CO¹³⁺ at a bond length of 1.5, 3dπ state: a lower bound for an excited state, by cutting at its nodes

An electron moves around two fixed nuclei on the z axis: A, of charge 8, at z = −0.75, and B, of charge 6, at z = 0.75. Its distances are a from A and b from B. In atomic units, without the constant Coulomb energy between A and B,
  H = −∇²/2 + V, with V = −8/a − 6/b.
Use the prolate spheroidal coordinates λ = 2(a + b)/3 and μ = 2(a − b)/3, and let p = λ² − μ², so that λ ≥ 1, −1 ≤ μ ≤ 1 and V = 8μ/(3p) − 56λ/(3p). The eigenfunctions with angular momentum 1 about the axis can be taken to be (x + iy) times a function of λ times a function of μ. E is the energy of the one with no nodes in λ and one node in μ, named here by its united-atom limit. Numerically, E ≈ −9.63029 (computed). The task is to prove E ≥ −9.65 without a basis set.

With the factor x + iy taken out, 1.125p(H + 9.65) acts as the sum of
  L = −(λ² − 1)∂²/∂λ² − 4λ∂/∂λ + 10.85625λ² − 21λ and
  M = −(1 − μ²)∂²/∂μ² + 4μ∂/∂μ + 3μ − 10.85625μ².
Let F be L's eigenvalue with no nodes, and G be M's with one node. If −9.65 is replaced by a higher energy, F + G falls, because p > 0, and it vanishes at E. So the claim is that F + G ≥ 0. Numerically F ≈ 0.2677 and G ≈ −0.2325, so the two lower bounds can afford to lose 0.0352 between them.

To bound an eigenvalue with n nodes, cut the range at any n points. Vanishing there is n conditions, so by the min–max principle the eigenvalue is at least the lowest of the pieces' own lowest eigenvalues, for functions that vanish at the cuts. Nothing is lost if the cuts are at the true nodes. By Barta's inequality, a piece's lowest eigenvalue is at least the infimum of w = Lφ/φ, or Mφ/φ, for any smooth φ that is positive inside it. Take φ to be exp(−S) times a factor that vanishes at the cuts, with separate coefficients in S on each piece. Each round works on one variable, and first tries moving its cuts, if any are free to move. If there are none, or that wins back too little of the loss, it adds a term instead. The terms to try are drawn at random from a short list, with some constants sized from the computed mean of λ. They are judged by the total over the pieces, since moving the cuts can share out a gain. Optimized values are only computed. The losses come from the printed numbers, as does the final percentage, which is rounded up.

λ needs no cut.
On λ ≥ 1, with φ = exp(−αλ),
  w = −α²(λ² − 1) + (4α − 21)λ + 10.85625λ².
The best choice is α ≈ 2.70, for which inf w ≈ −0.003.

First cut μ at the node of the united atom's spherical harmonic, μ = 0.
On −1 ≤ μ ≤ 0, with φ = −μ exp(−αμ),
  w = 2α(1 − μ²)/μ + 4 − α²(1 − μ²) + (3 − 4α)μ − 10.85625μ².
The best choice is α ≈ 0.000, for which inf w ≈ −9.9.
On 0 ≤ μ ≤ 1, with φ = μ exp(−αμ),
  w = 2α(1 − μ²)/μ + 4 − α²(1 − μ²) + (3 − 4α)μ − 10.85625μ².
The best choice is α ≈ 0.000, for which inf w ≈ −3.9.

Round 1. The bounds lose 0.27 on F and 9.7 on G, so work on G. The lowest piece is −1 ≤ μ ≤ 0. A piece's level rises as it shrinks, so adjust the cut numerically, towards equal bounds. Rounded, the new cut is at μ = −0.2, and inf w on the pieces is −7.2 and −6.2.

Round 2. The bounds lose 0.27 on F and 7.0 on G, so work on G. An attempt to move the cut gains little. The piece whose bound is furthest below its own computed level is −0.2 ≤ μ ≤ 1, where the best S is about 0.417μ, for which w is 3.8, 3.9, 2.5, −0.9 and −4.2 at μ = −0.1, 0.1, 0.4, 0.7 and 0.9. Try another term in S:
  term | inf w on each piece
  ln(2 + μ) | −2.81, 0.17
  1/(2 − μ) | −2.39, −0.56
  1/(2 + μ) | −2.98, 0.05
  ln(1 + μ²) | −2.93, −0.62
Keep ln(2 + μ), which has the highest total, so that S = αμ + β ln(2 + μ).

Round 3. The bounds lose 0.27 on F and 2.6 on G, so work on G. The lowest piece is −1 ≤ μ ≤ −0.2. A piece's level rises as it shrinks, so adjust the cut numerically, towards equal bounds. Rounded, the new cut is at μ = −0.42, and inf w on the pieces is −0.361 and −0.376.

Round 4. The bounds lose 0.27 on F and 0.14 on G, so work on F. The best S is about 2.7λ, for which w is 0.66, 0.06, 0.78, 12.47 and 81.14 at λ = 1, 1.3, 1.9, 3.3 and 6.2. Try another term in S:
  term | inf w
  1/(2 + λ) | 0.2648
  1/λ | 0.1903
  λ³ | not tried, as it would send w to −∞ for large λ
  λ² | not tried, as it would send w to −∞ for large λ
  ln(1 + λ) | 0.2374
Keep 1/(2 + λ), so that S = αλ + β/(2 + λ).

Round 5. The bounds lose 0.0029 on F and 0.14 on G, so work on G. An attempt to move the cut gains little. The piece whose bound is furthest below its own computed level is −1 ≤ μ ≤ −0.42, where the best S is about −0.373μ + 2.2 ln(2 + μ), for which w is 0.08, −0.36, −0.12, 0.44 and 0.99 at μ = −0.97, −0.84, −0.71, −0.58 and −0.47. Try another term in S:
  term | inf w on each piece
  ln(2 − μ) | −0.169, −0.322
  ln(1 + μ²) | −0.181, −0.328
  1/(2 + μ) | −0.209, −0.269
Keep 1/(2 + μ), which has the highest total, so that S = αμ + β ln(2 + μ) + γ/(2 + μ).

Round 6. The bounds lose 0.0029 on F and 0.037 on G, so work on G. An attempt to move the cut gains little. The piece whose bound is furthest below its own computed level is −1 ≤ μ ≤ −0.42, where the best S is about −2.18197μ + 7.1096 ln(2 + μ) + 3.24/(2 + μ), for which w is −0.172, −0.197, −0.181, 0.008 and 0.277 at μ = −0.97, −0.84, −0.71, −0.58 and −0.47. Try another term in S:
  term | inf w on each piece
  μ³ | −0.1715, −0.2540
  ln(2 − μ) | −0.1688, −0.2498
  ln(1 + μ²) | −0.1701, −0.2589
Keep ln(2 − μ), which has the highest total, so that S = αμ + β ln(2 + μ) + γ/(2 + μ) + δ ln(2 − μ).

The bounds are now about 0.2648 and −0.2498, whose sum is safely positive. So it is enough to prove F ≥ 0.26 and G ≥ −0.26. On each piece, try subsets of the terms, and keep the fewest that leave room for rounding. Round their coefficients one at a time, optimizing the rest again. With these rounded coefficients, each piece's inequality is one for a polynomial on an interval, and is proved by Bernstein subdivision:
  λ ≥ 1: φ = exp(−S) with S = 3.182λ + 5.2/(2 + λ) gives w ≥ 0.26
  −1 ≤ μ ≤ −0.42: φ = (−0.42 − μ) exp(−S) with S = 4.7μ + 9 ln(2 − μ) gives w ≥ −0.26
  −0.42 ≤ μ ≤ 1: φ = (0.42 + μ) exp(−S) with S = −8.065μ + 25.3 ln(2 + μ) + 17.7/(2 + μ) − 0.4 ln(2 − μ) gives w ≥ −0.26
Hence F + G ≥ 0, and E ≥ −9.65, which is within 0.21% of the computed E.